Delsarte–Yudin bounds for 88 particles on the sphere S² with the flat-topped repulsion exp(−(r/0.6)⁴)

N = 88 classical particles lie on the unit sphere in ℝ³, and r is the chord between two. The energy E sums exp(−(r/0.6)⁴) over all 3828 pairs, and E₀ is its minimum. Particles may coincide.

Bounds are rounded outwards (lower ones down, upper ones up). Gaps and the slack on the trial come from the printed bounds, and shares of the slack are rounded so that they add up.

Write exp(−(r/0.6)⁴) as f(t), with t = x·y = 1 − r²/2. The zonal polynomials of S² are P₁ = t, P₂ = (3t² − 1)/2, P₃ = (5t³ − 3t)/2, P₄ = (35t⁴ − 30t² + 3)/8, P₅ = (63t⁵ − 70t³ + 15t)/8, … By the addition theorem, each structure factor S_k = 1 + (1/44) Σ_pairs P_k(t) is a sum of squares. For h = Σ c_k P_k,
E = 3872 c₀ − 44 h(1) + Σ_pairs (f − h) + 44 Σ_(k≥1) c_k S_k,
so E₀ ≥ 3872 c₀ − 44 h(1) if h ≤ f and c₁, c₂, … ≥ 0. Numerically f = 0.0798 + 0.215 P₁ + 0.287 P₂ + 0.281 P₃ + 0.212 P₄ + 0.111 P₅ + 0.0154 P₆ − 0.0481 P₇ − 0.0714 P₈ − 0.0623 P₉ + … The negative P₇ term rules out h = f.

Linear programs find h, and interval arithmetic proves h ≤ f. The dual optimum (uncertified) gives a particle w partners at each contact point t, and its first negative S_k shows the least degree worth trying next. Up to degree 2 nothing beats h = 0 noticeably.
degree | t (w) with w ≥ 0.01 | f(t) | lower bound | next S_k ≤ −0.002 (k ≤ 30) | seconds
3 | −0.582 (43.5), 0.559 (43.5) | <10⁻¹², 0.002 | 4 | S₄ = −32 | 0.05
4 | −1 (9.7), −0.299 (44.5), 0.669 (32.8) | <10⁻¹², <10⁻¹², 0.034 | 49 | S₅ = −34 | 0.08
5 | −0.785 (23.3), −0.044 (37.5), 0.707 (24.6), 1 (1.6) | <10⁻¹², <10⁻¹², 0.071, 1 | 147.2 | S₆ = −21 | 0.04
7 | −0.957 (6.7), −0.609 (23.4), 0.028 (30.4), 0.664 (23.3), 1 (3.3) | <10⁻¹², <10⁻¹², <10⁻¹², 0.031, 1 | 175.80 | S₁₀ = −12 | 0.04
10 | −1 (4), −0.724 (14.4), −0.509 (12.3), 0.033 (29.7), 0.664 (23.3), 1 (3.3) | <10⁻¹², <10⁻¹², <10⁻¹², <10⁻¹², 0.031, 1 | 176.01 | S₁₁ = −7.8 | 0.06
14 | −0.997 (4.4), −0.66 (23.2), −0.119 (12.1), 0.068 (20.6), 0.662 (23.3), 1 (3.3) | <10⁻¹², <10⁻¹², <10⁻¹², 2×10⁻¹², 0.029, 1 | 176.35 | S₁₅ = −0.12 | 0.07
30 | −0.998 (4.4), …, −0.106 (12.4), 0.071 (19.7), 0.662 (23.3), 1 (3.3) | <10⁻¹², …, <10⁻¹², 3×10⁻¹², 0.029, 1 | 176.35 | – | 0.1

The best of 300 descents puts the particles on 21 sites, to within r = 0.02: 5 sites holding 5, 15 sites holding 4 and 1 site holding 3. Between sites t runs from −0.998 to 0.738. Its S_k start 0.015, 0.051, 0.0069, 0.019, 0.038, 0.44, 1.5, 23, 2.0. Its verified energy gives 176.35 ≤ E₀ ≤ 184.61. Random positions average 305.3, so the correlation energy (the amount that the upper bound saves) is 120.7. Relative to the correlation energy, the gap is 150% at degree 3, 112% at 4, 31% at 5, 7.3% at 7, 7.1% at 10, 6.8% at 14 and 6.8% at 30.

A short certificate is exactly
h = 0.05669 + 0.1576 P₁ + 0.2191 P₂ + 0.2242 P₃ + 0.1786 P₄ + 0.1084 P₅ + 0.0455 P₆ + 0.0099 P₇,
with h ≤ f proved on 17 subintervals. It has h(1) = 0.99999 against f(1) = 1, so E₀ ≥ 175.50. Its slack on the trial is 9.11. From unrounded values, the S_k supply 27.5% of that, including S₂ (5.4%), S₆ (9.6%) and S₇ (7.0%). The table shares out the rest, assigning the trial's pairs to the nearest local minimum of f − h.
t | P₁, P₂, P₃, P₄, P₅, P₆, P₇ | f | h | pairs | share of slack
−0.955 | −0.955, 0.868, −0.745, 0.594, −0.425, 0.249, −0.078 | <10⁻¹² | −0.00007 | 233 | 0.5%
−0.609 | −0.609, 0.056, 0.349, −0.414, 0.175, 0.15, −0.319 | <10⁻¹² | −0.00008 | 997 | 1.9%
0.028 | 0.028, −0.499, −0.042, 0.372, 0.052, −0.307, −0.061 | <10⁻¹² | −0.00006 | 1414 | 12.7%
0.664 | 0.664, 0.161, −0.264, −0.428, −0.3, −0.009, 0.246 | 0.03067 | 0.03055 | 1041 | 57.4%
1 | 1, 1, 1, 1, 1, 1, 1 | 1.00000 | 0.99999 | 143 | under 0.1%

The same h gives E₀ ≥ 0.028345N² − 0.499995N for every N.
N | lower | trial's sites × occupancy | upper
86 | 166.64 | 5×5 + 13×4 + 3×3 | 176.31
87 | 171.04 | 5×5 + 14×4 + 2×3 | 180.80
88 | 175.50 | 5×5 + 15×4 + 1×3 | 184.61
89 | 180.0 | 1×6 + 9×5 + 8×4 + 2×3 | 191.7
90 | 184.5 | 1×6 + 5×5 + 14×4 + 1×3 | 195.7

Must particles come close? If all pairs have r ≥ r₀, h ≤ f is only needed there, and degree 30 gives E ≥ 176.57 for r₀ = 0.02, E ≥ 177.69 for r₀ = 0.05 and E ≥ 185.03 for r₀ = 0.1. The last exceeds the upper bound, so every ground state has a pair with r < 0.1.